An electron in a layer with a Coulomb-like wall potential, a magnetic field and a Neumann wall: local-energy bounds

In effective atomic units, H = −½ d²/dz² − 0.5/z + 0.005z² acts in the 1D continuum region 0 < z < 6, with ψ = 0 at z = 0 and ∂ψ/∂z = 0 at z = 6. A magnetic field B = 0.1 lies in the plane of the walls, and the momentum along them centres its parabola at z = 0. Bound E, the lowest level, from both sides.

Bounds are rounded outwards (lower ones down, upper ones up). Gaps come from the printed numbers.

Put z = 6x and write ψ = f(x). On 0 < x < 1,
  Hf = [−25x f″ − (150 − 324x³)f]/(1800x).
The boundary conditions are f(0) = 0 and f′(1) = 0. If f > 0 inside, E lies between the extremes of the local energy e = Hf/f (Barta). For e to stay finite, f needs f″(0) = −6f′(0).

For f = a₀ + a₁x + a₂x² + a₃x³ that means a₀ = 0, 3a₁ + a₂ = 0 and a₁ + 2a₂ + 3a₃ = 0, so f = 3x − 9x² + 5x³ = x(3 − 9x + 5x²). It has a zero between 0 and 1/2, since f(1/2) = −1/8, and gives no bound.

Degree 6 allows:
  f = x(22 − 66x + 85x² − 58x³ + 21x⁴ − 3x⁵) = 22x − 66x² + 85x³ − 58x⁴ + 21x⁵ − 3x⁶,
  f′ = 22 − 132x + 255x² − 232x³ + 105x⁴ − 18x⁵,
  f″ = −132 + 510x − 696x² + 420x³ − 90x⁴,
  1800x·Hf = −2850x² + 4650x³ + 5328x⁴ − 22284x⁵ + 27990x⁶ − 18792x⁷ + 6804x⁸ − 972x⁹,
  e = (−475 + 775x + 888x² − 3714x³ + 4665x⁴ − 3132x⁵ + 1134x⁶ − 162x⁷)/(6600 − 19800x + 25500x² − 17400x³ + 6300x⁴ − 900x⁵).
Expand both polynomials in x^j(1 − x)^(7 − j):
j | numerator | denominator | ratio
0 | −475 | 6600 | −0.0720
1 | −2550 | 26400 | −0.0966
2 | −4437 | 45300 | −0.0979
3 | −4274 | 44100 | −0.0969
4 | −2436 | 26700 | −0.0912
5 | −891 | 10200 | −0.0874
6 | −226 | 2400 | −0.0942
7 | −21 | 300 | −0.0700
The denominators are positive, so f has no other zero and e is a weighted mean of the ratios. Rows 2 and 7, rounded outwards, prove −0.0980 ≤ E ≤ −0.0700.

Degree 9 does better:
  f = x(89 − 267x + 363x² − 322x³ + 255x⁴ − 195x⁵ + 116x⁶ − 42x⁷ + 7x⁸) = 89x − 267x² + 363x³ − 322x⁴ + 255x⁵ − 195x⁶ + 116x⁷ − 42x⁸ + 7x⁹,
  f′ = 89 − 534x + 1089x² − 1288x³ + 1275x⁴ − 1170x⁵ + 812x⁶ − 336x⁷ + 63x⁸,
  f″ = −534 + 2178x − 3864x² + 5100x³ − 5850x⁴ + 4872x⁵ − 2352x⁶ + 504x⁷,
  1800x·Hf = −14400x² + 42150x³ − 50364x⁴ + 21492x⁵ + 25062x⁶ − 62928x⁷ + 76320x⁸ − 64230x⁹ + 37584x¹⁰ − 13608x¹¹ + 2268x¹²,
  e = (−2400 + 7025x − 8394x² + 3582x³ + 4177x⁴ − 10488x⁵ + 12720x⁶ − 10705x⁷ + 6264x⁸ − 2268x⁹ + 378x¹⁰)/(26700 − 80100x + 108900x² − 96600x³ + 76500x⁴ − 58500x⁵ + 34800x⁶ − 12600x⁷ + 2100x⁸).
Expand both polynomials in x^j(1 − x)^(10 − j):
j | numerator | denominator | ratio
0 | −2400 | 26700 | −0.08989
1 | −16975 | 186900 | −0.09082
2 | −53169 | 589500 | −0.09019
3 | −98670 | 1095000 | −0.09011
4 | −119681 | 1328100 | −0.09011
5 | −99918 | 1106100 | −0.09033
6 | −58125 | 646200 | −0.08995
7 | −23759 | 264600 | −0.08979
8 | −6666 | 74100 | −0.08996
9 | −1206 | 13200 | −0.09136
10 | −109 | 1200 | −0.09083
Rows 9 and 7, rounded outwards, prove −0.09137 ≤ E ≤ −0.08979. Subdivision sharpens that to −0.09093 ≤ E ≤ −0.08988, with e least near x = 0.97.

The next level is Δ ≈ 0.244 higher. Polynomials fitted to flatten e about a numerical solution's energy, checked exactly, give:
degree | lower | upper | gap/Δ | seconds
5 | −0.102 | −0.065 | 0.15 | 0.006
7 | −0.0915 | −0.0889 | 0.011 | 0.01
9 | −0.090279 | −0.090232 | 1.9e-4 | 0.02
11 | −0.0902565 | −0.0902553 | 4.9e-6 | 0.02
14 | −0.0902559167 | −0.0902559121 | 1.9e-8 | 0.04

At E ≈ −0.09026 the eigenfunction's series begins x − 3x² + 4.08x³ − 3.67x⁴ + 3.07x⁵, and f/89 begins x − 3x² + 4.08x³ − 3.62x⁴ + 2.87x⁵. The printed f of degree 9 has ⟨z⟩ ≈ 2.511, against 2.511 for the eigenfunction (both uncertified). Its bounds are 0.0043 Δ apart, while its mean energy is only 1.1e-7 Δ above E (from unrounded values).

Local-energy bounds on the same level with ∂ψ/∂z = −σψ at z = 6:
σ | lower | upper
0 | −0.09026 | −0.09025
0.2 | −0.08660 | −0.08659
2 | −0.07884 | −0.07883
∞ (ψ = 0) | −0.07542 | −0.07541